The Hartree–Fock weight in PbSe, from energy moments

PbSe has a bond of 2.43 Å, with z pointing from Pb to Se. Ĥ is the Coulomb Hamiltonian of 10 electrons (46 more are frozen) in 8 orbitals: 10σ² 11σ² 12σ² 6π⁴ of Hartree–Fock (RHF) in def2-TZVP (whose core potential replaces a further 60 electrons, not counted in the labels), and the span of their 3 most occupied MP2 natural virtuals. Its rounded integrals define a finite-basis problem, not the continuum one. Energies are in mEh, with totals counted from E(RHF) = −2591.734 Eh. The Fock levels are 10σ −831, 11σ −586, 12σ −334, 6π −317, 7π 103 and 13σ 262. Percentages are uncertified weights of vectors in excitations i → a of the RHF determinant (only the largest are listed).

ψ is the lowest of 328 ¹A₁ states (in C₂v), with energy E₀. Bound w = |⟨Φ|ψ⟩|², for the RHF determinant Φ, from its Lanczos coefficients a_k (diagonal) and b_k, which encode its energy moments, and a sharp floor under the second level. Bounds are rounded outwards. Widths are taken from the printed bounds; other table entries, intermediate steps and diagnostics use unrounded values.

As exceptions, (V/D)², the share of the variance and the share of the slack come from the printed numbers.

The second ¹A₁ level (93% 6π → 7π), rounded down, is β = 127. A verified Cholesky factorization of Ĥ − β plus a rank-one term proves that only ψ lies below it (this step needs the whole matrix, and is not timed below). So w is Φ's whole weight below 127. These are the heaviest excitations in ψ, each with the norm V and mean energy D of its part of ĤΦ, and the first-order weight (V/D)² (all uncertified):
excitation | coupling V | energy D | (V/D)² | weight in ψ
6π² → 7π² | 138 | 662 | 0.043 | 0.034
12σ 6π → 7π 13σ | 144 | 796 | 0.033 | 0.019
12σ² → 13σ² | 74 | 741 | 0.010 | 0.0049
11σ² → 7π² | 67 | 959 | 0.0049 | 0.0036
6π → 7π | 0 | – | 0 | 0.0035

Their V² make up 83% of the variance, b₁² = 244.95². With a₁ = 0, Cantelli's inequality gives w ≥ 127²/(127² + 244.95²) ≈ 0.211. Next, a₂ = 1054.53, so the Ritz values are 527.265 ∓ √(527.265² + 244.95²) = −54.12 and 1108.65. As E₀ is below the first, averaging (Ĥ − 1108.65)² in Φ gives w ≤ (244.95² + 1108.65²)/1162.77² ≈ 0.954 (Gauss). For the other side, the pivots of the Lanczos matrix minus β start from d₁ = −127, with d₂ = 1054.53 − 127 + 244.95²/127 = 1400.0. Closing the chain with a* = β + b₂²/d₂ = 127 + 505.76²/1400.0 = 309.7 makes β an eigenvalue, with the levels −108.7, 127 and 1346 (Gauss–Radau) and the lowest eigenvector (1, −0.4438, 0.5364). No spectrum with these moments has less weight below β (Chebyshev–Markov–Stieltjes), so w ≥ 1/(1 + 0.4438² + 0.5364²) ≈ 0.673.

Repeating this for 10 steps (0.7 ms to find a_k and b_k), the lowest levels also enclose E₀ (Lehmann, Ritz). The last column uses the uncertified w = 0.92434:
k | a_k | b_k | d_k | a* | E₀ ≥ | E₀ ≤ | w ≥ | w ≤ | width/(1 − w)
1 | 0 | 245 | −127 | −345 | −472.5 | 0 | 0.211 | 1 | 10
2 | 1055 | 506 | 1400 | 310 | −108.8 | −54.1 | 0.673 | 0.954 | 3.7
3 | 1814 | 786 | 1505 | 537 | −72.0 | −61.2 | 0.859 | 0.938 | 1.0
4 | 2088 | 1044 | 1551 | 830 | −65.9 | −62.7 | 0.904 | 0.932 | 0.37
5 | 2046 | 1079 | 1216 | 1084 | −64.6 | −63.3 | 0.916 | 0.929 | 0.17
6 | 2076 | 787 | 992 | 751 | −64.11 | −63.67 | 0.9211 | 0.9264 | 0.070
7 | 1662 | 770 | 911 | 778 | −63.95 | −63.79 | 0.9230 | 0.9253 | 0.030
8 | 1677 | 855 | 899 | 940 | −63.901 | −63.841 | 0.92374 | 0.92472 | 0.013
9 | 1961 | 837 | 1021 | 813 | −63.881 | −63.859 | 0.92407 | 0.92448 | 0.0054
10 | 1868 | 732 | 1055 | 635 | −63.8719 | −63.8653 | 0.92424 | 0.92439 | 0.0020

At k = 3, 83% of the slack is in the lower bound, whose spectrum puts 0.092 at 127. The true second level has no weight, and the heaviest excited levels have 0.0075 at 194 (63% 6π → 7π), 0.0064 at 637 (27% 12σ² → 13σ²) and 0.020 at 840 (26% 12σ 6π → 7π 13σ), uncertified. Lowering β to 32 or −26 would leave w ≥ 0.710 or 0.293. Knowing E₀ = −63.87 would give Eckart's w ≥ 127/190.87 ≈ 0.665, and Gordon's w ≤ 1/(1 + (63.87/244.95)²) ≈ 0.937, and then [0.890, 0.929] at k = 2, [0.9169, 0.9266] at k = 3 and [0.9217, 0.9253] at k = 4.

Varying Pb–Se, with new orbitals each time:
Pb–Se | b₁ | a₂ | b₂ | β | w ≥ (Cantelli) | w at k = 2 | w later | heaviest excitation
2.10 Å | 241 | 1177 | 485 | 195 | 0.395 | [0.816, 0.963] | [0.9434, 0.9475] at k = 5 | 2.6% 6π² → 7π²
2.43 Å | 245 | 1055 | 506 | 127 | 0.211 | [0.673, 0.954] | [0.9230, 0.9253] at k = 7 | 3.4% 6π² → 7π²
2.80 Å | 244 | 930 | 527 | 64 | 0.064 | [0.435, 0.943] | [0.8844, 0.8870] at k = 9 | 4.1% 6π² → 7π²
3.30 Å | 214 | 827 | 498 | 67 | 0.089 | [0.452, 0.944] | [0.8353, 0.8380] at k = 10 | 5.0% 12σ 6π → 13σ 7π
3.90 Å | 171 | 936 | 457 | 66 | 0.129 | [0.562, 0.970] | [0.8627, 0.8676] at k = 10 | 4.7% 12σ² → 13σ²

So w is lower at 3.30 Å than at any other value shown.